Order of two Bloch levels at Γ in a square lattice with plane group p4

A particle in the infinite continuum has H = −∇² + V, with

V = 0.2 C₁ + 0.1 C₂ − 0.1 C₃
C₁ = cos x + cos y
C₂ = cos 2x + cos 2y
C₃ = cos(2x − y) + cos(x + 2y)

Lengths are in units of a/2π and energies of (2πħ/a)²/2m, for a square of side a. Reciprocal vectors G = (h, j) have integer entries, and |G|² = h² + j².

At Bloch vector k = (0, 0), sector A is odd under (x, y) → (−y, x). Sector B is even under (−y, x). Bound their lowest levels, E_A and E_B, and Δ = E_B − E_A.

Bounds are rounded outwards (lower ones down, upper ones up). Percentages, and bounds on Δ for this V, come from the printed numbers.

Term by term V ≥ −(0.2×2 + 0.1×2 + 0.1×2) = −0.8, and subdividing the cell proves V ≥ v = −0.415.

Sector A has symmetrized waves of kinetic energy 1, 2, 4, …, of which eleven are needed.

function | kinetic energy t | mean square
f₁ = cos x − cos y | 1 | 1
f₂ = sin x sin y | 2 | 1/4
f₃ = cos 2x − cos 2y | 4 | 1
f₄ = cos(2x + y) − cos(x − 2y) | 5 | 1
f₅ = cos(2x − y) − cos(x + 2y) | 5 | 1
f₆ = sin 2x sin 2y | 8 | 1/4
f₇ = cos 3x − cos 3y | 9 | 1
f₈ = cos(3x − y) − cos(x + 3y) | 10 | 1
f₉ = cos(3x + 2y) − cos(2x − 3y) | 13 | 1
f₁₀ = cos 4x − cos 4y | 16 | 1
f₁₁ = cos(4x − y) − cos(x + 4y) | 17 | 1

C₁f₁ = (1/2) f₃
C₂f₁ = (1/2) f₁ − (1/2) f₄ − (1/2) f₅ + (1/2) f₇
C₃f₁ = f₂ − (1/2) f₃ − f₆ + (1/2) f₈
Vf₁ = 0.05 f₁ − 0.1 f₂ + 0.15 f₃ − 0.05 f₄ − 0.05 f₅ + 0.1 f₆ + 0.05 f₇ − 0.05 f₈
C₁f₃ = (1/2) f₁ + (1/2) f₄ + (1/2) f₅ + (1/2) f₇
C₂f₃ = (1/2) f₁₀
C₃f₃ = −(1/2) f₁ − (1/2) f₄ + (1/2) f₉ + (1/2) f₁₁
Vf₃ = 0.15 f₁ + 0.15 f₄ + 0.1 f₅ + 0.1 f₇ − 0.05 f₉ + 0.05 f₁₀ − 0.05 f₁₁

So f₁ has energy θ = 1 + 0.05 = 1.05, and squared couplings (after normalization) w₂ = 0.1²/4 = 0.0025, w₃ = 0.15² = 0.0225, w₄ = 0.05² = 0.0025, w₅ = 0.05² = 0.0025, w₆ = 0.1²/4 = 0.0025, w₇ = 0.05² = 0.0025 and w₈ = 0.05² = 0.0025. Orthogonal to f₁ and f₃, H ≥ t + v ≥ 2 − 0.415 = 1.585. So E = 1.0351 is a lower bound if the Schur complement of H − E on f₁ and f₃ is nonnegative. Each other function lowers that by at most the product of its couplings over t + v − E, which leaves [[a, b], [b, c]], with
a = 0.0149 − 0.0025/0.5499 − 0.005/3.5499 − 0.0025/6.5499 − 0.0025/7.5499 − 0.0025/8.5499 ≥ 0.00794
c = 2.9649 − 0.0325/3.5499 − 0.01/7.5499 − 0.0025/11.5499 − 0.0025/14.5499 − 0.0025/15.5499 ≥ 2.95387
|b| = |0.15 + 0.0125/3.5499 − 0.005/7.5499| ≤ 0.15286
As a > 0 and ac ≥ b², E_A ≥ 1.0351. From above, f₁ + u f₃ has energy (1.05 + 0.3 u + 4 u²)/(1 + u²), and u = −0.051 gives E_A ≤ 1.0424.

Sector B starts at t = 0, 1, 2, …, of which nine are needed.

function | t | mean square
g₁ = 1 | 0 | 1
g₂ = cos x + cos y | 1 | 1
g₃ = cos x cos y | 2 | 1/4
g₄ = cos 2x + cos 2y | 4 | 1
g₅ = cos(2x + y) + cos(x − 2y) | 5 | 1
g₆ = cos(2x − y) + cos(x + 2y) | 5 | 1
g₇ = cos 2x cos 2y | 8 | 1/4
g₈ = cos 3x + cos 3y | 9 | 1
g₉ = cos(3x − y) + cos(x + 3y) | 10 | 1

C₁g₁ = g₂
C₂g₁ = g₄
C₃g₁ = g₆
Vg₁ = 0.2 g₂ + 0.1 g₄ − 0.1 g₆
C₁g₂ = g₁ + 2 g₃ + (1/2) g₄
C₂g₂ = (1/2) g₂ + (1/2) g₅ + (1/2) g₆ + (1/2) g₈
C₃g₂ = g₃ + (1/2) g₄ + g₇ + (1/2) g₉
Vg₂ = 0.2 g₁ + 0.05 g₂ + 0.3 g₃ + 0.05 g₄ + 0.05 g₅ + 0.05 g₆ − 0.1 g₇ + 0.05 g₈ − 0.05 g₉

Here θ = 0, and w₂ = 0.2² = 0.04, w₄ = 0.1² = 0.01 and w₆ = 0.1² = 0.01. Keeping g₁ and g₂, with E = −0.0421 below 2 − 0.415:
a = 0.0421 − 0.01/3.6271 − 0.01/4.6271 ≥ 0.03718
c = 1.0921 − 0.0225/1.6271 − 0.0025/3.6271 − 0.005/4.6271 − 0.0025/7.6271 − 0.0025/8.6271 − 0.0025/9.6271 ≥ 1.07562
|b| = |0.2 − 0.005/3.6271 + 0.005/4.6271| ≤ 0.19971
As a > 0 and ac ≥ b², E_B ≥ −0.0421. From above, g₁ + u g₂ has energy (0.4 u + 1.05 u²)/(1 + u²), and u = −0.18 gives E_B ≤ −0.0367.

So far −1.0845 ≤ Δ ≤ −1.0718, which already puts B lower. Now let P project on a sector's n functions of least kinetic energy, listed above or not. Ritz's upper bound ignores the rest. Schur's lower bound keeps the couplings to them, but lowers V to −0.415 among them. Aronszajn's lowers W = V + 0.415 ≥ 0 to WP(PWP)⁻¹PW, and also bounds the second level, which Temple's inequality needs.

sector | n | Ritz (upper) | Schur | Aronszajn | Temple | (upper − best lower)/splitting | time
A | 1 | 1.050 | 1.034 | 1.034 | 0.981 | 1.5% | 13 ms
A | 3 | 1.0395 | 1.0366 | 1.0367 | 1.0232 | 0.26% | 6 ms
A | 7 | 1.03716 | 1.03690 | 1.03690 | 1.03458 | 0.024% | 10 ms
A | 17 | 1.03691398 | 1.03691394 | 1.03691394 | 1.03691331 | 3.7×10⁻⁶% | 10 ms
B | 1 | 0.000 | −0.067 | −0.058 | −0.082 | 5.4% | 7 ms
B | 3 | −0.0371 | −0.0419 | −0.0418 | −0.0550 | 0.44% | 3 ms
B | 7 | −0.041479 | −0.041512 | −0.041512 | −0.041747 | 0.0031% | 3 ms
B | 16 | −0.04151031 | −0.04151039 | −0.04151039 | −0.04151154 | 7.4×10⁻⁶% | 4 ms

Hence −1.07842437 ≤ Δ ≤ −1.07842425, and B is lower. Among all the levels at this k (uncertified), E_A is band 4 and E_B is band 1.

First-order perturbation theory gives Δ = −1.05. Second order gives 1.05 − 0.0025/1 − 0.0225/3 − 0.005/4 − 0.0025/7 − 0.0025/8 − 0.0025/9 ≈ 1.03780 for A, which is provably too high, by about 0.082% of |Δ|. For B it gives 0 − 0.04/1 − 0.01/4 − 0.01/5 ≈ −0.04450, which is provably too low, by about 0.28% of |Δ|.

By Hellmann–Feynman, ⟨C⟩ is a level's slope in that term's amplitude. Every term has mean 0 in g₁. The means in the converged states are uncertified, and the last column is proved.

term | mean in f₁ | in state A | in state B | Δ without the term
C₁ | 0 | −0.05 | −0.36 | [−1.05, −1.04]
C₂ | 1/2 | 0.46 | −0.03 | [−1.04, −1.03]
C₃ | 0 | 0.12 | 0.04 | [−1.09, −1.08]